5 + 4 unequal charges on the sphere S² with the Gaussian core exp(−3r²)

9 classical particles lie on the unit sphere in ℝ³: 5 of kind A with charge q = 1 and 4 of kind B with charge q = 3. A pair at chord distance r has the energy qq′ times exp(−3r²). Enclose the lowest total energy E₀.

Bounds are rounded outwards (lower ones down, upper ones up). Unless stated otherwise, gaps come from the printed bounds.

With t = x·y = 1 − r²/2, two unit charges have f(t) = exp(6t − 6). The zonal polynomials of S² are P₁ = t, P₂ = (3t² − 1)/2, P₃ = (5t³ − 3t)/2, P₄ = (35t⁴ − 30t² + 3)/8, … By the addition theorem, Σ_ij z_i z_j P_k(t_ij) ≥ 0 for any weights z.

First take z = q. Then any h = Σ c_k P_k ≤ f with c₁, c₂, … ≥ 0 gives E₀ ≥ [289c₀ − 41h(1)]/2, as Σq = 17 and Σq² = 41. That is the Delsarte–Yudin problem for M = 289/41 ≈ 7.049 equal particles. If their low multipoles vanished, a particle's partners would have Σ t^j = M⟨t^j⟩ − 1, with the uniform average ⟨t^j⟩, that is −1, 1.3496, −1, 0.4098, … The best h of degree m touches f at the nodes t of their Gauss or Radau rule, with weights w, and proves 20.5 Σ w f. The table uses the unrounded t and w.
m | t (w) | f(t) | lower bound
1 | −0.165 (6.05) | 0.0009193 | 0.113
2 | −1 (1.33), 0.069 (4.72) | 6.144×10⁻⁶, 0.003755 | 0.363
3 | −0.799 (1.98), 0.143 (4.07) | 2.047×10⁻⁵, 0.005861 | 0.489

A single h touches f at the same t for all pairs, whatever their charges. Instead give pairs of the kinds a and b their own h_ab = c_ab + Σ G_k[a, b] P_k ≤ f. If the matrices G_k are positive semidefinite, each multipole term T_k = ½ Σ_ij q_i q_j G_k[a_i, a_j] P_k(t_ij) is nonnegative, and E is a constant plus Σ_pairs qq′(f − h_ab) + Σ T_k. A certificate of degree 3, checked in interval arithmetic, is
h_AA = 0.035655 + 0.09905 P₁ + 0.09426 P₂ + 0.05562 P₃
h_AB = 0.023157 + 0.05412 P₁ + 0.0464 P₂ + 0.02005 P₃
h_BB = 0.013697 + 0.02958 P₁ + 0.02285 P₂ + 0.00723 P₃
The G_k pass an exact positivity test, with determinants 9.2×10⁻⁷, 8.8×10⁻⁷, 1.3×10⁻⁷. The constant is qq′c_ab for each pair, less ½q² Σ_k G_k[a, a] for each particle:
E₀ ≥ 10 × 0.035655 + 60 × 0.023157 + 54 × 0.013697 − 2.5 × 0.24893 − 18 × 0.05966 = 0.789403.

Semidefinite programs give the best certificates. The middle columns are the dual optimum's nearest shell with at least 0.05 partners, as t (partners), and are uncertified.
degree | A around A | A around B | B around B | lower bound | seconds
1 | −0.034 (4) | −0.124 (5) | −0.215 (3) | 0.127 | 0.07
2 | 0.269 (3.59) | 0.135 (3.4) | 0.003 (2.67) | 0.459 | 0.1
3 | 0.459 (2.44) | 0.258 (2.73) | 0.087 (2.24) | 0.7898 | 0.1
4 | 0.455 (2.65) | 0.266 (2.38) | 0.098 (2.47) | 0.8027 | 0.2
7 | 0.445 (2.68) | 0.271 (2.36) | 0.11 (2.43) | 0.8074 | 0.4
14 | 0.445 (2.68) | 0.271 (2.36) | 0.11 (2.43) | 0.8074 | 0.7

The best of 800 numerical descents (point group C4v) has its nearest pairs in these ranges (up to four in a row).
pairs | t (partners) | energy of all such pairs
A around A | 0.5 (1.6), −0.002 (0.8), −0.71 (1.6) | 0.20273
A around B | 0.29 to 0.27 (3), −0.69 (2) | 0.47700
B around B | 0.09 (2), −0.83 (1) | 0.14989
So 0.8074 ≤ E₀ ≤ 0.8297. Relative to the upper bound, the gap is 41% with a single h of degree 3, and with matrices 85% at degree 1, 45% at 2, 4.8% at 3, 3.3% at 4, 2.7% at 7 and 2.7% at 14.

From unrounded values, the last gap comes from f − h on AA pairs (47%), T₄ (18%), T₅ (18%), T₃ (8%) and other terms, each no larger (9% in all). In the degree-14 certificate, the top eigenvectors of G₁, G₂, …, times the charges, weight a B 1.58, 1.38, 1, 0.36, −0.99 times as much as an A, against the charge ratio 3.